Four spin-½ fermions in a triple well, in one dimension

Four spin-½ fermions (ħ = m = 1) move in the continuum on the whole line, in the potential v(x) = −6 exp(−(x + 3)²) − 6 exp(−x²) − 6 exp(−(x − 3)²). They have the Gaussian repulsion w(r) = 0.5 exp(−4r²). E is the lowest singlet, and E′ the lowest triplet.

Bounds, including those on v, orbital energies and Onsager's cost, are rounded outwards (lower ones down, upper ones up). Gaps come from the printed numbers.

Cutting the line at ±7 with Neumann conditions can only lower E, and v ≥ −0.001 outside. With one, two, three or four particles out there, their repulsion dropped and the rest bounded as below, the energy is at least −13.410 − 0.001 = −13.411, −8.959 − 2 × 0.001 = −8.961, −4.490 − 3 × 0.001 = −4.493 or −4 × 0.001 = −0.004. So a lower bound for |x| < 7 holds on the whole line, up to −13.411.

Inside the cuts, orbitals 1 to 4 have energies of at least −4.490, −4.466, −4.449, −2.105. Dropping w gives E ≥ −2 × 4.490 − 2 × 4.466 = −17.912.

Onsager: w is positive definite, so the four particles with countercharges 0.8, 0.8 and 0.8 at −3, 0 and 3 have energy ≥ 0, self-terms included. In place of their repulsion, v gains 0.8w(|x + 3|) + 0.8w(|x|) + 0.8w(|x − 3|), at a cost of ½(4 + 0.8² + 0.8² + 0.8²)w(0) + 1.28w(3) + 0.64w(6) ≤ 1.481. The new levels inside the cuts give E ≥ −2 × 4.242 − 2 × 4.213 − 1.481 = −18.391, worse than dropping w.

A preliminary trial state gives E ≤ −17.65. Bazley's inequality w ≥ P[P(w + c)⁻¹P]⁻¹P − c holds for any projection P and shift c > 0. If P keeps the orbital products with energy under the cutoff −17.65 + 6c, all others stay at or above −17.65, and a finite matrix gives the bound. Projected singly, the pairs in the orbitals (1,1,2,2), even or odd under exchange, would trade means for harmonic means:
pair | number | ⟨w⟩ | 1/⟨1/(w + 0.3)⟩ − 0.3
(1,1) even | 1 | 0.109 | 0.061
(1,2) odd | 3 | 0.0491 − 0.0490 ≈ 0.0001 | 4×10⁻⁵
(1,2) even | 1 | 0.0491 + 0.0490 ≈ 0.0981 | 0.0534
(2,2) even | 1 | 0.126 | 0.072
First order is about −17.912 + 0.109 + 3 × 0.0001 + 0.0981 + 0.126 ≈ −17.579. The cutoff −15.85 keeps six singlets and gives −17.710. The best trial state's main configurations in the first eight orbitals have these uncertified weights.
orbitals | energy | in that matrix's lowest state | in the best trial state
(1,1,2,2) | −2 × 4.490 − 2 × 4.466 = −17.912 | 0.7096 | 0.6872
(1,1,3,3) | −2 × 4.490 − 2 × 4.449 = −17.878 | 0.2191 | 0.2335
(1,2,2,3) | −4.490 − 2 × 4.466 − 4.449 = −17.871 | 0.0356 | 0.0392
(2,2,3,3) | −2 × 4.466 − 2 × 4.449 = −17.830 | 0.0357 | 0.0392
all others | – | under 0.0005 | 0.0009

Rayleigh–Ritz with walls at ±7 gives upper bounds, and gaps are relative to w's effect, 0.260.
c | cutoff | Neumann states | lower | upper | gap | time
0.3 | −15.85 | 6 | −17.710 | −17.647 | 24% | 30 ms
0.7 | −13.45 | 46 | −17.679 | −17.649 | 12% | 40 ms
1 | −11.65 | 131 | −17.666 | −17.651 | 5.8% | 60 ms
1.5 | −8.65 | 478 | −17.6588 | −17.6518 | 2.7% | 0.20 s
2 | −5.65 | 1268 | −17.6559 | −17.6522 | 1.4% | 0.95 s
With fewer states, Neumann cuts at ±4 give −18.128 inside and −15.939 outside, and walls there give −17.358. Neumann cuts at ±5 give −17.661 inside and −13.521 outside, and walls there give −17.649. Altogether −17.6559 ≤ E ≤ −17.6522.

The same method encloses the other states.
state | bound without w (inside the cuts) | main orbitals and weight | lower | upper | minus E
lowest triplet | −17.895 | (1,1,2,3), over 99% | −17.6564 | −17.6494 | [−0.0042, 0.0065]
lowest quintet | −15.510 | (1,2,3,4), over 99% | −15.4601 | −15.4584 | [2.1921, 2.1975]

Other repulsions give:
w | E | E′ − E (≥ 0 by Lieb–Mattis)
0.05 exp(−4r²) | [−17.87987, −17.87976] | [0.01044, 0.01065]
0.125 exp(−4r²) | [−17.83915, −17.83859] | [0.00592, 0.00701]
0.25 exp(−4r²) | [−17.7767, −17.7746] | [0.0019, 0.0060]
0.75 exp(−4r²) | [−17.547, −17.532] | [0, 0.017]